A waveguide of width 2 with four bulges

x | 0 | 1 | 7 | 10 | 16 | 19 | 21 | 24 | 25 | 26 | 28 | 29 | 31
ceiling | 2 | 4 | 4 | 0 | 3 | 5 | 5 | 5 | 2 | 3 | 5 | 2 | 2
floor | 0 | 1 | 0 | −1 | 0 | 1 | 2 | 1 | −1 | 0 | 1 | −1 | 0

Two hard walls run straight between these heights, and level beyond them. Bound the eigenvalues λₙ of −∇² below the continuum.

Bounds are rounded outwards (lower ones down, upper ones up), and all levels with the potential V are rounded down. Gaps and percentages come from the printed numbers.

The continuum's edge is π²/4 = 2.467401. A cross-section of width w costs at least V = π²/w², so the lowest level of −f″ + Vf is a lower bound. Trial states f(x) times the local transverse ground state instead see W = V + (π²(a² + ab + b²)/3 + (a − b)²/4)/w², where a and b are the floor's and ceiling's slopes. So every level of −f″ + Wf is an upper bound (Born–Huang).

x | w | a, b | Ww²
0 to 1 | 2 to 3 | 1, 2 | 10π²/3 + 1/4 = 33.15
1 to 7 | 3 to 4 | −1/6, 0 | 109π²/108 + 1/144 = 9.968
7 to 10 | 4 to 1 | −1/3, −4/3 | 16π²/9 + 1/4 = 17.80
10 to 16 | 1 to 3 | 1/6, 1/2 | 121π²/108 + 1/36 = 11.09
16 to 19 | 3 to 4 | 1/3, 2/3 | 34π²/27 + 1/36 = 12.46
19 to 21 | 4 to 3 | 1/2, 0 | 13π²/12 + 1/16 = 10.75
21 to 24 | 3 to 4 | −1/3, 0 | 28π²/27 + 1/36 = 10.26
24 to 25 | 4 to 3 | −2, −3 | 22π²/3 + 1/4 = 72.63
25 to 26 | 3 | 1, 1 | 2π² = 19.74
26 to 28 | 3 to 4 | 1/2, 1 | 19π²/12 + 1/16 = 15.69
28 to 29 | 4 to 3 | −2, −3 | 22π²/3 + 1/4 = 72.63
29 to 31 | 3 to 2 | 1/2, 0 | 13π²/12 + 1/16 = 10.75

At the energy edge − κ², the solution that decays on the left starts with f′/f = κ. By Sturm, a level lies lower exactly if f has a node or ends with f′/f < −κ. In unit steps, integrate with each step's least V at κ = 1.4, and with its largest W at κ = 1.2. The integration carries unrounded values.

to x | w there | least V | f′/f | largest W | f′/f
1 | 3 | 1.097 | 0.871 | 8.287 | 2.685
2 | 19/6 | 0.984 | 0.732 | 1.108 | 0.764
3 | 10/3 | 0.888 | 0.648 | 0.994 | 0.412
4 | 7/2 | 0.806 | 0.578 | 0.897 | 0.193
5 | 11/3 | 0.734 | 0.513 | 0.814 | −0.031
6 | 23/6 | 0.672 | 0.450 | 0.741 | −0.360
7 | 4 | 0.617 | 0.387 | 0.678 | −1.280
8 | 3 | 0.617 | 0.359 | 1.977 | −39.9
9 | 2 | 1.097 | 0.656 | 4.449 | node
10 | 1 | 2.467 | 1.340 | 17.796 | –
11 | 4/3 | 5.552 | 2.233 | 11.085 | –
12 | 5/3 | 3.553 | 1.758 | 6.236 | –
13 | 2 | 2.467 | 1.419 | 3.991 | –
14 | 7/3 | 1.813 | 1.168 | 2.771 | –
15 | 8/3 | 1.388 | 0.970 | 2.036 | –
16 | 3 | 1.097 | 0.807 | 1.559 | –
17 | 10/3 | 0.888 | 0.667 | 1.384 | –
18 | 11/3 | 0.734 | 0.542 | 1.121 | –
19 | 4 | 0.617 | 0.425 | 0.926 | –
20 | 7/2 | 0.617 | 0.376 | 0.878 | –
21 | 3 | 0.806 | 0.483 | 1.195 | –
22 | 10/3 | 0.888 | 0.575 | 1.140 | –
23 | 11/3 | 0.734 | 0.512 | 0.924 | –
24 | 4 | 0.617 | 0.413 | 0.763 | –
25 | 3 | 0.617 | 0.371 | 8.070 | –
26 | 3 | 1.097 | 0.660 | 2.193 | –
27 | 7/2 | 0.806 | 0.582 | 1.743 | –
28 | 4 | 0.617 | 0.440 | 1.281 | –
29 | 3 | 0.617 | 0.383 | 8.070 | –
30 | 5/2 | 1.097 | 0.665 | 1.721 | –
31 | 2 | 1.579 | 0.980 | 2.689 | –

The first ends above −1.4 with no node, so no level is below 0.5074. The second has a node, so λ₁ ≤ 1.028. These and finer steps give these levels, where with V only the first is a bound:

step | levels with V | with W
1 | 0.7760, 0.8285, 0.8842, 1.048, 1.189, 1.338, 1.633, 1.649, 1.910, 2.218, 2.223 | 1.016, 1.142, 1.479, 1.607, 1.937, 2.3744
1/4 | 0.8416, 0.8708, 0.9534, 1.124, 1.263, 1.428, 1.731, 1.777, 2.026, 2.337, 2.3829 | 0.9650, 1.049, 1.383, 1.504, 1.807, 2.175, 2.291, 2.354
1/32 | 0.8627, 0.8847, 0.9766, 1.150, 1.288, 1.457, 1.762, 1.820, 2.063, 2.3744, 2.4313 | 0.9523, 1.025, 1.358, 1.480, 1.774, 2.122, 2.245, 2.314, 2.4546

Cutting off a lead 1.5 widths down with a Robin wall of coefficient κ leaves a tail that costs at least its threshold minus κ². So λₙ is at least the smaller of that and the cut region's n-th level, which finite elements bound by Lehmann–Goerisch. The same functions, with tails that decay at the rate κ, give upper bounds. Binding is the edge minus the upper bound.

n | κ | lower | upper | binding/edge | gap/binding
1 | 1.235 | 0.941837 | 0.941839 | 61.8% | 0.00013%
2 | 1.209 | 1.00514 | 1.00515 | 59.3% | 0.00068%
3 | 1.075 | 1.31139 | 1.31141 | 46.9% | 0.0017%
4 | 1.013 | 1.43938 | 1.43939 | 41.7% | 0.00097%
5 | 0.8858 | 1.68246 | 1.68248 | 31.8% | 0.0025%
6 | 0.8613 | 1.72518 | 1.72525 | 30.1% | 0.0094%
7 | 0.586 | 2.12387 | 2.12388 | 13.9% | 0.0029%
8 | 0.5505 | 2.16423 | 2.16424 | 12.3% | 0.0033%
9 | 0.4154 | 2.29476 | 2.29480 | 7.00% | 0.023%

Neumann cuts at x = 0 and 31 leave level 10 at or above 2.650, so exactly nine levels lie below the edge. Of the binding energies of the first nine, in steps of 1/32, V gives 105%, 108%, 129%, 128%, 150%, 136%, 205%, 214% and 234%, and W gives 99%, 99%, 96%, 96%, 88%, 47%, 65%, 51% and 7%. The stepped V also has two spurious levels.